Two equal rooms joined by three doors

The hard box 0 < x < 20, 0 < y < 8 has a thin hard wall at x = 10, open for 0 < y < 1, 2 < y < 6 and 7 < y < 8. Bound the lowest levels of the continuum −∇².

Bounds, including those on the lowest level's shift, are rounded outwards (lower ones down, upper ones up). Gaps and the shift come from the printed numbers.

Without the wall, the first levels are 29π²/1600 = 0.1789 and 41π²/1600 = 0.252909. With the doors shut, the first is 41π²/1600 = 0.252909. At energy E, the mode sin qy with q = mπ/8 has κ = √(q² − E), and with unit value at the wall and zero at both ends, its slope drops there by D = 2κ coth 10κ.

Weinstein's method lowers the levels by relaxing ψ = 0 on the wall to the single condition ∫gψ dy = 0. Take g = 1 on (1, 1.25), 1 on (1.25, 1.75), 3 on (1.75, 2), 3 on (6, 6.25), 1 on (6.25, 6.75) and 1 on (6.75, 7), so that G = ∫g sin qy dy = [cos(q) + 2 cos(7q/4) − 3 cos(2q) + 3 cos(6q) − 2 cos(25q/4) − cos(7q)]/q. At E = 0.217:

m | κ | D | G | G²/D ≤
1 | 0.250574i | −0.6790 | 1.7753 | −4.641
3 | 1.082 | 2.164 | 2.650 | 3.246
5 | 1.9074 | 3.815 | −0.179 | 0.009
7 | 2.709 | 5.418 | −2.073 | 0.794
9 | 3.5035 | 7.007 | −0.597 | 0.051
11 | 4.2945 | 8.589 | 1.074 | 0.135
13 | 5.084 | 10.17 | 0.290 | 0.009
15 | 5.872 | 11.74 | −0.837 | 0.060
17 | 6.660 | 13.32 | 0.021 | 0.001
19 | 7.447 | 14.89 | 1.144 | 0.088

The modes that the table skips have G = 0. The later terms add at most 0.211, for a total of at most −0.037. A negative total means that the constraint removes the one level below E, so λ₁ ≥ 0.217. From above, let ψ solve −∇²ψ = Eψ in each room. Across the doors it is piecewise linear, with 0 at the ends and 0 at 0.5, 2 at 2.5, 3 at 4, 2 at 5.5 and 0 at 7.5. Its transform is F = [−4 sin(2q) + 10/3 sin(5q/2) + 4/3 sin(4q) + 10/3 sin(11q/2) − 4 sin(6q)]/q². At E = 0.221:

m | κ | D | F | F²D ≤
1 | 0.25843i | −0.8294 | 7.9086 | −51.87
3 | 1.08024 | 2.1605 | −4.0994 | 36.31
5 | 1.9064 | 3.813 | 0.117 | 0.06
7 | 2.7084 | 5.417 | 1.0623 | 6.12
9 | 3.503 | 7.006 | −0.050 | 0.02
11 | 4.294 | 8.588 | −0.725 | 4.52
13 | 5.083 | 10.17 | 0.318 | 1.03
15 | 5.872 | 11.74 | 0.284 | 0.95
17 | 6.659 | 13.32 | −0.221 | 0.66
19 | 7.446 | 14.89 | −0.149 | 0.34

The modes that the table skips have F = 0. The later terms add at most 1.24, for a total of at most −0.62. This has the sign of ∫|∇ψ|² − Eψ², so λ₁ ≤ 0.221. With several functions of each kind the sums become matrices, whose negative eigenvalues count the levels. The first row below starts afresh, with a constant g on each piece of wall and a single hat function in each door, and later rows subdivide these, most finely near the wall's tips. Levels that the first row already fixes to within 0.05% are left out.

functions g, ψ | λ₁ | λ₃ | λ₅ | λ₁'s gap/shift | time
2, 3 | 0.214 to 0.228 | 0.424 to 0.455 | 0.704 to 0.716 | 40% | 0.2 s
8, 9 | 0.2172 to 0.2197 | 0.4306 to 0.4360 | 0.7053 to 0.7073 | 7.2% | 0.3 s
16, 21 | 0.21792 to 0.21850 | 0.4321 to 0.4335 | 0.7057 to 0.7062 | 1.7% | 0.4 s
36, 45 | 0.218153 to 0.218210 | 0.4326 to 0.4328 | 0.7058 to 0.7060 | 0.16% | 0.6 s

The shift of λ₁ from the shut room is 0.03469 to 0.03476, and the table divides by the first. This shift is also the splitting from the lowest odd state, since that ignores the doors.